Certified correlations of the spin-½ Heisenberg Lieb ladder

Each cell n ∈ ℤ has spins aₙ, bₙ, cₙ, dₙ and fₙ of length ½ (ħ = 1), and

H = Σₙ [aₙ·dₙ + dₙ·aₙ₊₁ + cₙ·fₙ + fₙ·cₙ₊₁ + aₙ·bₙ + bₙ·cₙ].

Bound the mean of O = cₙ·dₙ, averaged over n, in every ground state, and then other correlations.

Bounds are rounded outwards (lower ones down, upper ones up). Widths come from the printed bounds.

The spectrum of O runs from −0.75 to 0.25. A matrix-product state of bond dimension χ = 48 has energy at most U = −2.3288 per cell. A ground state of H is a trial state for H + tΣₙO, so if that operator's energy is at least L(t), then t⟨O⟩ ≥ L(t) − U.

For t = 1, that operator is the sum of the translates of

K = a₂·d₂ + d₁·a₂ + c₂·f₂ + f₁·c₂ + a₂·b₂ + b₂·c₂ + c₂·d₂.

The sectors of K begin at −2.373 for total spin ½, −2.700 for 3/2, −0.907 for 5/2 and 1.75 for 7/2. So ⟨O⟩ ≥ (−2.700 + 2.3288)/1 ≥ −0.372.

For t = −1, take

K = a₂·d₂ + d₁·a₂ + c₂·f₂ + f₁·c₂ + a₂·b₂ + b₂·c₂ − c₂·d₂.

The sectors of K begin at −2.438 for total spin ½, −2.402 for 3/2, −0.805 for 5/2 and 1.25 for 7/2. So ⟨O⟩ ≤ (−2.438 + 2.3288)/(−1) ≤ 0.110.

Averaged over translations, any state's density matrix on the consecutive sites d₁, f₁, a₂, b₂, c₂, d₂, f₂, a₃, b₃, c₃, d₃ (written d₁…d₃) has equal marginals on its first and last six spins. Minimizing the energy over all such matrices, at round values of t picked with hindsight from the optimization below, gives:

t | L(t) | ⟨O⟩
−2 | −2.467 | ≤ 0.070
−1 | −2.344 | ≤ 0.016
−0.5 | −2.341 | ≤ 0.025
0.5 | −2.474 | ≥ −0.291
1 | −2.614 | ≥ −0.286
2 | −3.023 | ≥ −0.348

With t optimized for each side, and shown rounded, the interval closes as follows. Each row rests on separate certificates, which are not printed. Widths are fractions of the operator's spectral range.

best cluster tried of each length, by L(0) | L(0) | best t (lower, upper) | ⟨O⟩ | width | time
d₁…f₂ | −2.455 | 1.07, −0.873 | −0.367 to 0.076 | 44% | 0.05 s
c₁…f₂ | −2.440 | 1.09, −0.873 | −0.366 to 0.076 | 44% | 0.1 s
b₁…f₂ | −2.421 | 0.995, −0.96 | −0.333 to 0.056 | 39% | 0.2 s
a₁…f₂ | −2.404 | 0.86, −0.904 | −0.309 to 0.039 | 35% | 0.4 s
d₁…d₃ | −2.382 | 0.73, −0.77 | −0.279 to 0.011 | 29% | 2 s

Without any U, d₁…d₃ allows −0.75 to 0.25; with U = −1.49999 (χ = 1), −0.667 to 0.25; with U = −1.932 (χ = 2), −0.539 to 0.228; with U = −2.302 (χ = 4), −0.311 to 0.042.

The same method bounds other means. The last two columns, from the density matrix that gives L(0) and from the trial state, are uncertified.

operator | spectral range | proved on d₁…d₃ | width | at L(0) | trial state
aₙ·dₙ | 1 | −0.571 to −0.201 | 37% | −0.391 | −0.387
aₙ·bₙ | 1 | −0.546 to −0.216 | 33% | −0.395 | −0.391
cₙ·dₙ | 1 | −0.279 to 0.011 | 29% | −0.132 | −0.150
dₙ·fₙ | 1 | −0.005 to 0.220 | 23% | 0.145 | 0.161
aₙ·cₙ | 1 | 0.032 to 0.221 | 19% | 0.148 | 0.163
bₙ·dₙ | 1 | 0.094 to 0.248 | 15% | 0.209 | 0.202
cₙ·aₙ₊₁ | 1 | −0.014 to 0.194 | 21% | 0.111 | 0.113
bₙ·aₙ₊₁ | 1 | −0.312 to −0.019 | 29% | −0.186 | −0.147
fₙ·dₙ₊₁ | 1 | −0.051 to 0.218 | 27% | 0.139 | 0.150

The signs of ⟨cₙ·dₙ⟩, ⟨dₙ·fₙ⟩, ⟨cₙ·aₙ₊₁⟩ and ⟨fₙ·dₙ₊₁⟩ stay open.